16 strictly correlated electrons in a dome-shaped dot with a Gaussian core

In the continuous plane, 16 electrons have a density ρ that is the sum of a part ∝ exp(−r²), holding 0.5, and a part ∝ √(1 − r²/36) for r < 6, holding 15.5. Pairs at distance d repel with w = 1/d. V is the least mean repulsion of any plan, a joint distribution of the 16 positions with density ρ.

Bounds on V and on integrals are rounded outwards (lower ones down, upper ones up), and percentages come from the printed numbers unless stated otherwise. The tangent's constant term is rounded down.

For a closed-form bound, project each position stereographically to a unit vector X in three dimensions, with r = 3 on the equator. Then 1/d = cc′/|X − X′| for c² = 6/(9 + r²). By its tangent in |X − X′|² near 1.45², 1/|X − X′| is at least 0.7064 + 0.328 X·X′. The pair sums are squares of Σc and ΣcX less self-terms, and a mean square is at least the squared mean. With ∫ρc ≥ 8.778, ∫ρc² ≤ 5.062 and |∫ρcX| ≥ 0.40, this gives V ≥ ½[0.7064(8.778² − 5.062) + 0.328(0.40² − 5.062)] ≥ 24.6.

Upper bounds. The mean number N(r) within r is 1, 2, … at r = 1.03, 1.56, 2.00, 2.38, 2.71, 3.02, 3.31, 3.58, 3.85, 4.11, 4.37, 4.63, 4.89, 5.18, 5.50. Cut ρ into 1600 thin annuli of equal weight, deal them into 100 equally likely configurations, optimize each one's angles and rotate it at random. Placing electrons at N(r) = t, 1 + t, 2 + t, … for 0 < t < 1 gives V ≤ 28.7578, the zigzag t, 2 − t, 2 + t, 4 − t, 4 + t, … gives 28.7200, and annealing the deal gives 28.6911 (7 s).

Lower bounds. Suppose w ≥ g = u(r) + u(r′) + Σ_{l≤L} K_l(r, r′) cos lθ at all radii and mutual angles θ, where each kernel K_l is positive semidefinite. Summed over all pairs and self-pairs, its term is a sum of squared multipole moments, which average at least those of ρ (zero for l > 0). So V ≥ 15∫ρu + ½∬ρρK₀ − ½Σ∫ρK_l(r, r). A semidefinite program finds g in 20 radial splines, and interval arithmetic checks it everywhere, lowering it slightly where needed. Gaps to the best plan are relative to its repulsion:
L | unknowns | V ≥ | gap | time | g at r = r′ = 3.6
0 | 210 | 19.3539 | 33% | 5 s | 0.139
1 | 420 | 24.8463 | 13% | 5 s | 0.196 + 0.086 cos θ
2 | 630 | 26.9802 | 6.0% | 4 s | 0.230 + 0.135 cos θ + 0.044 cos 2θ
3 | 840 | 27.9330 | 2.6% | 9 s | 0.253 + 0.170 cos θ + 0.073 cos 2θ + 0.026 cos 3θ
4 | 1050 | 28.3685 | 1.1% | 9 s | 0.269 + 0.196 cos θ + 0.094 cos 2θ + 0.043 cos 3θ + 0.015 cos 4θ
6 | 1470 | 28.6447 | 0.16% | 13 s | 0.288 + 0.228 cos θ + 0.120 cos 2θ + 0.064 cos 3θ + 0.032 cos 4θ + 0.014 cos 5θ + 0.004 cos 6θ
8 | 1890 | 28.6701 | 0.073% | 14 s | 0.293 + 0.237 cos θ + 0.128 cos 2θ + 0.071 cos 3θ + 0.037 cos 4θ + 0.019 cos 5θ + 0.008 cos 6θ + 0.003 cos 7θ
12 | 2730 | 28.6713 | 0.069% | 28 s | 0.293 + 0.236 cos θ + 0.127 cos 2θ + 0.070 cos 3θ + 0.037 cos 4θ + 0.018 cos 5θ + 0.008 cos 6θ + 0.003 cos 7θ
Terms of g under 0.0005 in size are left out.

So 28.6713 ≤ V ≤ 28.6911. What follows is uncertified. In the best plan, multipole fluctuations account for 8% of the unrounded gap (l = 1), 5% (l = 3), 2% (l = 4), 5% (l = 5), 3% (l = 6) and 2% (l = 8). The rest is any other l, w − g on the plan's pairs, and discretization.

The bound's derivative approximates the Kantorovich potential v = δV/δρ; a trap −v would balance the repulsion. The last three columns are averages over the best plan, for an electron at r and for the count within r:
r | N(r) | ρ | v − v(5.8) | r² × outward force | distance to nearest neighbour | count's variance
0.43 | 0.20 | 0.34 | 2.48 | 0.03 | 2.1 | 0.2
0.77 | 0.60 | 0.29 | 2.41 | 0.15 | 1.9 | 0.2
1.7 | 2.30 | 0.21 | 2.11 | 1.17 | 2.0 | 0.6
2.3 | 3.79 | 0.19 | 1.86 | 2.29 | 2.1 | 0.7
2.9 | 5.60 | 0.18 | 1.58 | 4.07 | 2.3 | 0.2
3.4 | 7.33 | 0.17 | 1.33 | 6.37 | 2.4 | 0.9
3.8 | 8.82 | 0.16 | 1.10 | 8.46 | 2.4 | 0.1
4.2 | 10.35 | 0.15 | 0.862 | 10.44 | 2.5 | 0.5
4.7 | 12.28 | 0.13 | 0.571 | 12.51 | 2.6 | 0.7
5.1 | 13.73 | 0.11 | 0.351 | 13.85 | 2.7 | 1.0
5.6 | 15.28 | 0.074 | 0.0971 | 14.86 | 2.9 | 0.2
5.8 | 15.74 | 0.053 | 0 | 15.23 | 2.9 | 0.2

How closely the rounded series for g follow w at r = r′ = 3.6 (rounded and not yet lowered, they can slightly exceed it):
θ | w | L = 1 | L = 2 | L = 4 | L = 12
15° | 1.064 | 0.279 | 0.399 | 0.578 | 0.703
30° | 0.537 | 0.270 | 0.369 | 0.478 | 0.516
45° | 0.363 | 0.257 | 0.325 | 0.362 | 0.363
60° | 0.278 | 0.239 | 0.276 | 0.270 | 0.278
75° | 0.228 | 0.218 | 0.227 | 0.215 | 0.228
90° | 0.196 | 0.196 | 0.186 | 0.190 | 0.195
105° | 0.175 | 0.174 | 0.157 | 0.175 | 0.175
120° | 0.160 | 0.153 | 0.141 | 0.160 | 0.161
150° | 0.144 | 0.122 | 0.135 | 0.139 | 0.144
180° | 0.139 | 0.110 | 0.139 | 0.139 | 0.138

Each program's dual is a relaxed pair distribution. In any plan 16 + 2⟨Σ_{i<j} cos lθ⟩ is a mean square, but these distributions need to keep it nonnegative only for l ≤ L:
l | L = 1 | L = 2 | L = 4 | L = 12 | plan
1 | 0.2 | 0.1 | 0.3 | 0.2 | 0.2
2 | −217 | 1.0 | 0.7 | 1.3 | 1.3
3 | 59 | −205 | 0.8 | 0.9 | 0.9
4 | 236 | 71 | 7 | 1.8 | 2.0
5 | −53 | 38 | −151 | 14 | 13
6 | −181 | 205 | 86 | 7 | 5